Ground-state positivity for the Ising model in a tilted field on a single bond

Each site has a spin ½ with Pauli matrices X, Y, Z, and a string is a product of these. Without a trial state, bound ⟨O⟩ from below in every ground state, for
  (a) H = 2Z₁Z₂ − 2X₁ − 3X₂ − Z₁ − 2Z₂
    O = X₁
  (b) H = 2Z₁Z₂ − 2X₁ − 4X₂ − Z₁ − Z₂
    O = −Z₁Z₂

Lower bounds are rounded down. Percentages come from the rounded numbers as printed.

(a) No operator A can lower a ground state's energy E₀, so ⟨A†[H, A]⟩ = ⟨A†(H − E₀)A⟩ ≥ 0. Write Re for the Hermitian part. Squares have nonnegative means in any state. A commutator with H has mean 0 in any eigenstate. Take
  A₁ = 9Z₁ − 5iY₁
    [H, A₁] = −20X₁Z₂ + 36iY₁ − 20Z₁ + 10X₁
    Re(A₁†[H, A₁]) = −360 − 100Z₁Z₂ + 424X₁ + 50Z₁
  A₂ = 4 + 4Z₁Z₂ − Z₁ − 3iY₁Z₂
    A₂†A₂ = 42 + 32Z₁Z₂ − 8Z₁ − 8Z₂ − 24X₁ + 6X₁Z₂
  i[H, Y₁]/2 = 2X₁Z₂ + 2Z₁ − X₁, whose mean is 0
Let W = Re(A₁†[H, A₁]) + 3A₂†A₂ − 9(i[H, Y₁]/2), and compare it with O term by term:
operator | coefficient in W | in 361·O
X₁ | 424 + 3·(−24) − 9·(−1) = 361 | 361
Z₁Z₂ | −100 + 3·32 = −4 | 0
Z₁ | 50 + 3·(−8) − 9·2 = 8 | 0
Z₂ | 3·(−8) = −24 | 0
X₁Z₂ | 3·6 − 9·2 = 0 | 0
1 | −360 + 3·42 = −234 | 0
So 361·O = W + 234 + 4Z₁Z₂ − 8Z₁ + 24Z₂. As ⟨W⟩ ≥ 0 and no string's mean exceeds 1 in size, ⟨O⟩ ≥ (234 − 4 − 8 − 24)/361 = 198/361 ≥ 0.5484.

Numerically (uncertified) the mean is 0.954, of which the bound proves 57%.

(b) Take
  A₁ = 4X₁ − 2iY₁Z₂ − 4X₁X₂ − X₁Z₂
    [H, A₁] = 18iY₁Z₂ − 8X₁ + 16Y₁Y₂ − 12iY₁ − 8Z₁Z₂ + 4X₁Z₂ + 8iY₁X₂
    Re(A₁†[H, A₁]) = −72 − 36Z₁Z₂ + 106Z₁ + 16X₁ + 64X₂ + 48Z₂ − 96Z₁X₂ − 32Y₁Y₂
  A₂ = 3Z₁ − 2iY₁X₂ + 2X₁ − iY₁Z₂
    [H, A₂] = 8iY₁Z₂ − 4X₁ + 8iY₁ − 8Z₁X₂ − 4Z₁Z₂ + 4X₁X₂ + 4Y₁Y₂ + 2X₁Z₂
    Re(A₂†[H, A₂]) = −16 − 20Z₁Z₂ + 24X₁Z₂ + 44X₁ − 28X₂ − 6Z₁ − 24Z₂ − 8Z₁X₂
  A₃ = 5X₁Y₂ + 6iZ₂ + 2Z₁Y₂
    [H, A₃] = −8iX₂ − 48Y₂ − 40iX₁Z₂ − 2iY₁Y₂ − 16iZ₁Z₂ + 10iX₁X₂ + 4iZ₁X₂
    Re(A₃†[H, A₃]) = −16Z₁Z₂ − 40X₁Z₂ − 484X₁ + 520X₂ − 182Z₁ + 58Z₂
  i[H, Y₁Z₂]/2 = 2X₁ + 2Z₁Z₂ − 4Y₁Y₂ − X₁Z₂, whose mean is 0
  i[H, Z₁Y₂]/2 = 2X₂ − 2Y₁Y₂ + 4Z₁Z₂ − Z₁X₂, whose mean is 0
Let W = 2Re(A₁†[H, A₁]) + 6Re(A₂†[H, A₂]) + Re(A₃†[H, A₃]) + 104(i[H, Y₁Z₂]/2) − 240(i[H, Z₁Y₂]/2):
operator | in W | in 960·O
Z₁Z₂ | 2·(−36) + 6·(−20) − 16 + 104·2 − 240·4 = −960 | −960
Z₁ | 2·106 + 6·(−6) − 182 = −6 | 0
X₁ | 2·16 + 6·44 − 484 + 104·2 = 20 | 0
X₂ | 2·64 + 6·(−28) + 520 − 240·2 = 0 | 0
Z₂ | 2·48 + 6·(−24) + 58 = 10 | 0
Z₁X₂ | 2·(−96) + 6·(−8) − 240·(−1) = 0 | 0
Y₁Y₂ | 2·(−32) + 104·(−4) − 240·(−2) = 0 | 0
X₁Z₂ | 6·24 − 40 + 104·(−1) = 0 | 0
1 | 2·(−72) + 6·(−16) = −240 | 0
So 960·O = W + 240 + 6Z₁ − 20X₁ − 10Z₂. Thus ⟨O⟩ ≥ (240 − 6 − 20 − 10)/960 = 0.2125.

Numerically the mean is 0.251, of which the bound proves 85%.